Sum-rule bounds on the polarizability of cyanogen chloride

Cyanogen chloride, ClCN, is linear, in the order Cl–C–N along z. It has Cl–C = 1.64 Å and C–N = 1.16 Å. Ĥ is the Coulomb Hamiltonian of 10 electrons (20 more are frozen) in 10 orbitals: 2π⁴ 9σ² 3π⁴ of Hartree–Fock (RHF) in aug-cc-pVDZ, and the 5 virtual combinations spanning their coupled response to an electric field along z. Its rounded integrals define a finite-basis problem, not the continuum one. Energies are in Eh, with totals counted from E(RHF) = −551.795 Eh. The Fock levels are 2π −0.599 (61% on Cl), 9σ −0.588 (88% on N), 3π −0.468 (42% on N), v₁ 0.171, v₂ 0.292 and v₃ 0.435. Percentages are uncertified weights of orbitals on atoms and, below, of vectors in excitations i → a of the RHF determinant (only the largest are listed).

ψ is the lowest of 5068 ¹A₁ states (in C₂v). An excited state n, at ω above it, has strength s = |⟨n|Z|ψ⟩|², where Z sums the electrons' coordinates. Bound α_zz = 2Σs/ω in atomic units, from the sums m_k = Σsωᵏ, which are expectation values in ψ, and a sharp floor under ω. Bounds are rounded outwards. Widths are taken from the printed bounds; other table entries, intermediate steps and diagnostics use unrounded values.

Z takes ψ into 5067 excited ¹A₁ states, as 72% 3π → v₁, 16% 9σ → v₂ and 4.4% 2π → v₃. The lowest (94% 3π → v₁) has ω ≥ Δ = 0.341. Both ψ and Δ come from an untimed diagonalization, and are then verified. The sums are m₀ = 9.20994, m₁ = 4.75039, m₂ = 2.63039 and m₃ = 1.70953. Putting every ω at Δ gives Unsöld's α_zz ≤ 2m₀/Δ = 18.420/0.341 ≈ 54.1. The mean is a₁ = m₁/m₀ = 0.51579, so by convexity α_zz ≥ 18.420/0.51579 ≈ 35.7. With the variance b₁² = m₂/m₀ − a₁² ≈ 0.01956, the worst case is a 2×2 matrix with elements a₁, b₁ and a* that has one level at Δ. That needs a* = 0.341 + 0.01956/(0.51579 − 0.341) ≈ 0.4529, so α_zz ≤ 18.420/(0.51579 − 0.01956/0.4529) ≈ 39.0. From m₃ the true element is a₂ ≈ 1.442, and 18.420/(0.51579 − 0.01956/1.442) ≈ 36.67 is a lower bound again. In general the sums through m_2k fix k Lanczos steps, and α_zz = 2m₀/(a₁ − b₁²/(a₂ − b₂²/…)). As the derivatives of 1/ω alternate in sign, this is too low when cut off after a_k (Gauss), and too high when closed by the a* that puts a pole at Δ (Radau):
k | a_k | b_k | a* | α_zz ≥ | ≤ | width/middle
1 | 0.5158 | 0.1399 | 0.4529 | 35.7 | 39.0 | 8.8%
2 | 1.442 | 0.4572 | 0.5523 | 36.67 | 37.04 | 1.0%
3 | 1.611 | 0.7977 | 0.9420 | 36.774 | 36.860 | 0.23%
4 | 2.052 | 0.9040 | 1.077 | 36.801 | 36.825 | 0.065%
5 | 2.474 | 1.158 | 1.300 | 36.8081 | 36.8156 | 0.020%

The 5 steps take 110 ms. At k = 2, Gauss puts the rounded strengths 9.013 at 0.495 and 0.197 at 1.463, and Radau 0.933 at 0.341, 8.159 at 0.519 and 0.118 at 1.650. The uncertified spectrum's main lines are 7.02 at 0.476 (81% 3π → v₁), 1.75 at 0.558 (38% 2π → v₁) and 0.120 at 0.587 (56% 9σ → v₂). Radau's pole at Δ gives 15% of its bound, but that level is dark. The upper side has 62% of the unrounded slack. The oscillator strengths sum to 2m₁ = 9.50, against 10 active electrons.

For comparison, coupled Hartree–Fock with all electrons and all of aug-cc-pVDZ gives α_zz = 43.0 (uncertified). At a frequency ν < 0.341, 2/ω becomes 1/(ω − ν) + 1/(ω + ν). At k = 5, the ν² coefficient of α_zz lies in [152.27, 152.93], and α_zz(ν) in:
ν | k = 1 | k = 2 | k = 5
0.1 | [37.1, 41.5] | [38.22, 38.76] | [38.397, 38.414]
0.2 | [42.0, 52.1] | [43.7, 45.4] | [44.136, 44.223]
0.31 | [55.9, 145.2] | [60.1, 80.5] | [61.4, 63.8]